Exactly solvable pieces for the spin-1/2 Heisenberg model on a bond-depleted body-centred cubic lattice, J = (−1/2, 1, 1)

Spins 1/2 sit on an infinite body-centred cubic lattice with 1/4 of its bonds removed. Its 3D cell has four sites (A, B1, B2, C), and B1(0,−1,0) is B1 shifted by (0,−1,0) cells. Each cell's twelve bonds form three symmetry classes:
class 1, J₁ = −1/2: A–B1(0,−1,0), A–B1(1,−1,0), A–B2(0,0,−1), A–B2(1,0,−1) (making one-dimensional strands)
class 2, J₂ = 1: A–B1, A–B1(1,0,0), A–B2, A–B2(1,0,0) (making one-dimensional strands)
class 3, J₃ = 1: B1–C, B1–C(1,0,0), B2–C, B2–C(1,0,0) (making one-dimensional strands)
H = Σ J Sᵢ·Sⱼ counts each bond once, with ħ = 1. Bound the ground-state energy per site, e.

Decimal bounds are rounded outwards (lower ones down, upper ones up). Gaps and percentages come from the printed numbers.

Let cₖ be the mean of ⟨S·S⟩ over class k. The classes have 1, 1 and 1 bonds per site, so e = −(1/2)c₁ + c₂ + c₃. An operator inequality on a small piece, averaged over its symmetry copies, constrains c₁, c₂ and c₃ in any state. Minimizing e under such constraints gives a lower bound. A piece's sites are numbered as listed, and a sum of spins shares its letter with its quantum number.

Single bonds allow −3/4 ≤ c₁, c₂, c₃ ≤ 1/4, so e ≥ −13/8, with the optimum c = (1/4, −3/4, −3/4).

Stars.
(a) On the four-arm star {A, B1, B2, B1(1,0,0), B2(1,0,0)}, K = S₂+S₃+S₄+S₅ and T = S₁+K give S₁·K = (1/2)T(T+1) − (1/2)K(K+1) − 3/8, with minimum −3/2 at (K, T) = (2, 3/2) (next −1 at (1, 1/2), then 0 at (0, 1/2)). Its four bonds of class 2 give 4c₂ ≥ −3/2, which the last optimum's −3 violates.
(b) The four-arm star {C, B1, B2, B1(−1,0,0), B2(−1,0,0)} has the levels of (a). Its four bonds of class 3 give 4c₃ ≥ −3/2, which the last optimum's −3 violates.
By c₁ ≤ 1/4, (a) and (b), e = (1/2)(−c₁) + (1/4)(4c₂) + (1/4)(4c₃) ≥ −1/8 − 3/8 − 3/8 = −7/8, now at c = (1/4, −3/8, −3/8).

Complete multipartite pieces.
(c) On the complete bipartite graph of 2 + 4 sites {A, C(1,0,0), B1, B2, B1(1,0,0), B2(1,0,0)}, K = S₁+S₂, L = S₃+S₄+S₅+S₆ and T = K+L give K·L = (1/2)T(T+1) − (1/2)L(L+1) − (1/2)K(K+1), with minimum −3 at (K, L, T) = (1, 2, 1) (next −2 at (1, 1, 0)). Its bonds 1–3, 1–4, 1–5, 1–6 (class 2) and 2–3, 2–4, 2–5, 2–6 (class 3) give 4c₂ + 4c₃ ≥ −3, which the last optimum's −3 just meets.
They gain nothing, as c = (1/4, −3/8, −3/8) still satisfies all 11 inequalities kept for these pieces. The others aren't listed here.

Trial states give upper bounds.
Put B1 and B2 down and A and C up, reversing with each step along the second or third axis. Then 0 of 4, 4 of 4 and 4 of 4 bonds are antiparallel, so c = (1/4, −1/4, −1/4) and e ≤ −5/8 = −0.625.
On each antiparallel bond, with i up and j down, now apply exp(−2iθ SˣᵢSʸⱼ), and write s = sin θ, u = cos θ. These gates commute, and a partner of spin S shortens a site's mean spin by u^(2S). Summing 2S over a site's partners gives m = 4. With g = uᵐ⁻¹, a gated bond's ⟨S·S⟩ is multiplied by gᵢgⱼ + s(gᵢ + gⱼ), and any other's by u^(2S) for each partner that its ends don't share:
  c₁ = (1/4)u⁸
  c₂ = −(1/4)u⁶ − (1/2)su³
  c₃ = −(1/4)u⁶ − (1/2)su³
At s = 0.22, c ≈ (0.2050, −0.3175, −0.3175) and e ≤ −0.7375.

Each row keeps the pieces above it, except in the last column. Gaps run from the exact fractions above to the −0.7375 of the gated state, relative to its magnitude.
pieces added | inequalities kept for these pieces (the strongest for each left side) | e ≥ | gap | e ≥ from these and single bonds
single bonds | 6 | −1.6250 | 120% | −1.6250
stars | 18 | −0.8750 | 19% | −0.8750
complete multipartite pieces | 11 | −0.8750 | 19% | −0.8750
The last column also rests on:
  for complete multipartite pieces, e = (1/2)(−c₁) + (1/4)(4c₂ + 4c₃) ≥ −1/8 − 3/4 = −7/8
Of the inequalities kept in all rows together, 26 aren't printed above, as no bound in the table needs them.

So −0.8750 ≤ e ≤ −0.7375. The gated state leaves slack 0.0450 in c₁ ≤ 1/4, 0.2300 in (a) and 0.2300 in (b). Multiplied by 1/2, 1/4 and 1/4, that is 16%, 42% and 42% of the gap of 0.1375. With e ≤ −0.7375, the inequalities above force c₁ ≥ −0.025; −0.375 ≤ c₂ ≤ −0.237; −0.375 ≤ c₃ ≤ −0.237.